A two-dimensional donor in a disc with a magnetic field and a Robin wall: Temple and Lehmann bounds

In effective atomic units, H = ½(−i∇ + A)² − 2/r acts in the 2D continuum region r < 0.5, with ∂ψ/∂r = 0.25ψ at r = 0.5. The vector potential A_φ = 4r describes a uniform field B = 8. States go as e^(imφ). Enclose E, the second level with m = 1. Levels are counted within that sector.

Bounds, including intermediate ones, are rounded outwards (lower ones down, upper ones up). Gaps and percentages come from the printed numbers.

If E < ρ ≤ E₃, the third level, then (H − E)(H − ρ) ≥ 0. That gives Temple's E ≥ ⟨H⟩ − variance/(ρ − ⟨H⟩) whenever ⟨H⟩ < ρ. Here ½(m/r + A_φ)² = 0.5/r² + 4 + 8r². A polynomial with two nodes whose local energy Hψ/ψ is proved to exceed 138.5 shows that E₃ does too. Rounding down, take ρ = 138.

Put r = ½x and write the radial function as r f(x). On 0 < x < 1,
  Hf = [−2x f″ − 6f′ − (4 − 4x − 2x³)f]/x.
The measure is x³ dx, and f needs f′(1) = −(7/8)f(1). The first three basis functions are
  f₁ = 15 − 7x,  Hf₁ = −18/x + 88 − 28x + 30x² − 14x³
  f₂ = 23x − 15x²,  Hf₂ = −138/x + 148 + 152x − 60x² + 46x³ − 30x⁴
  f₃ = 31x² − 23x³,  Hf₃ = −496 + 566x + 216x² − 92x³ + 62x⁴ − 46x⁵
i, j | ⟨fᵢ, fⱼ⟩ | ⟨fᵢ, Hfⱼ⟩ | ⟨Hfᵢ, Hfⱼ⟩
1, 1 | 269/12 | 7453/60 | 4391/6
1, 2 | 59/3 | 3968/35 | 209218/231
2, 2 | 2977/168 | 53561/420 | 181595/77
1, 3 | 971/56 | 129761/1260 | 374817/385
2, 3 | 1339/84 | 908723/6930 | 6450254/2145
3, 3 | 5249/360 | 2039833/13860 | 209401369/45045

The 2×2 secular equation ε² − 57.4673ε + 285.889 ≈ 0 has roots 5.5015 and 51.966 (rounded up), so E ≤ 51.966. Lehmann's vector, which maximizes the Temple bound, is near
  f = 34f₁ − 39f₂ = 510 − 1135x + 585x²,
  Hf = 4770/x − 2780 − 6880x + 3360x² − 2270x³ + 1170x⁴,
with ⟨H⟩ = 1239866/23861 ≈ 51.96 and variance 160.1. Subtracting 160.1/86.04 ≈ 1.86 gives E ≥ 50.10.
The 3×3 secular equation ε³ − 202.261ε² + 8593.41ε − 41320.2 ≈ 0 has roots 5.5014, 51.823 and 144.94 (rounded up), so E ≤ 51.823. Lehmann's vector is near
  f = 4f₁ − 2f₂ − 3f₃ = 60 − 74x − 63x² + 69x³,
  Hf = 204/x + 1544 − 2114x − 408x² + 128x³ − 126x⁴ + 138x⁵,
with ⟨H⟩ ≈ 52.243 and variance 151.3. Subtracting 151.3/85.76 ≈ 1.764 gives E ≥ 50.47.

More polynomials close the gap, which is given relative to Δ = E₃ − E ≈ 87.1:
functions | Ritz upper | Temple with Ritz's vector | Lehmann lower | gap/Δ | seconds
2 | 52.0 | 50.1 | 50.1 | 0.022 | 0.002
3 | 51.9 | 50.4 | 50.6 | 0.015 | 0.003
4 | 51.4079 | 51.3939 | 51.4000 | 9.1e-5 | 0.004
5 | 51.4076 | 51.3974 | 51.4020 | 6.4e-5 | 0.006
7 | 51.4066123 | 51.4065967 | 51.4066024 | 1.1e-7 | 0.009
9 | 51.4066116797 | 51.4066116712 | 51.4066116747 | 5.7e-11 | 0.01

At ρ = 138, raising the lower bound from 50.6 to 51.4066116747 closes 62% of the 3-function gap.

Local-energy bounds on the lowest level at five values of m:
m | lower | upper
1 | 5.501 | 5.502
0 | −9.938 | −9.937
−1 | −2.499 | −2.498
−2 | 5.924 | 5.925
−3 | 18.760 | 18.761
So E lies above the lowest levels of m = 1, 0, −1, −2 and −3.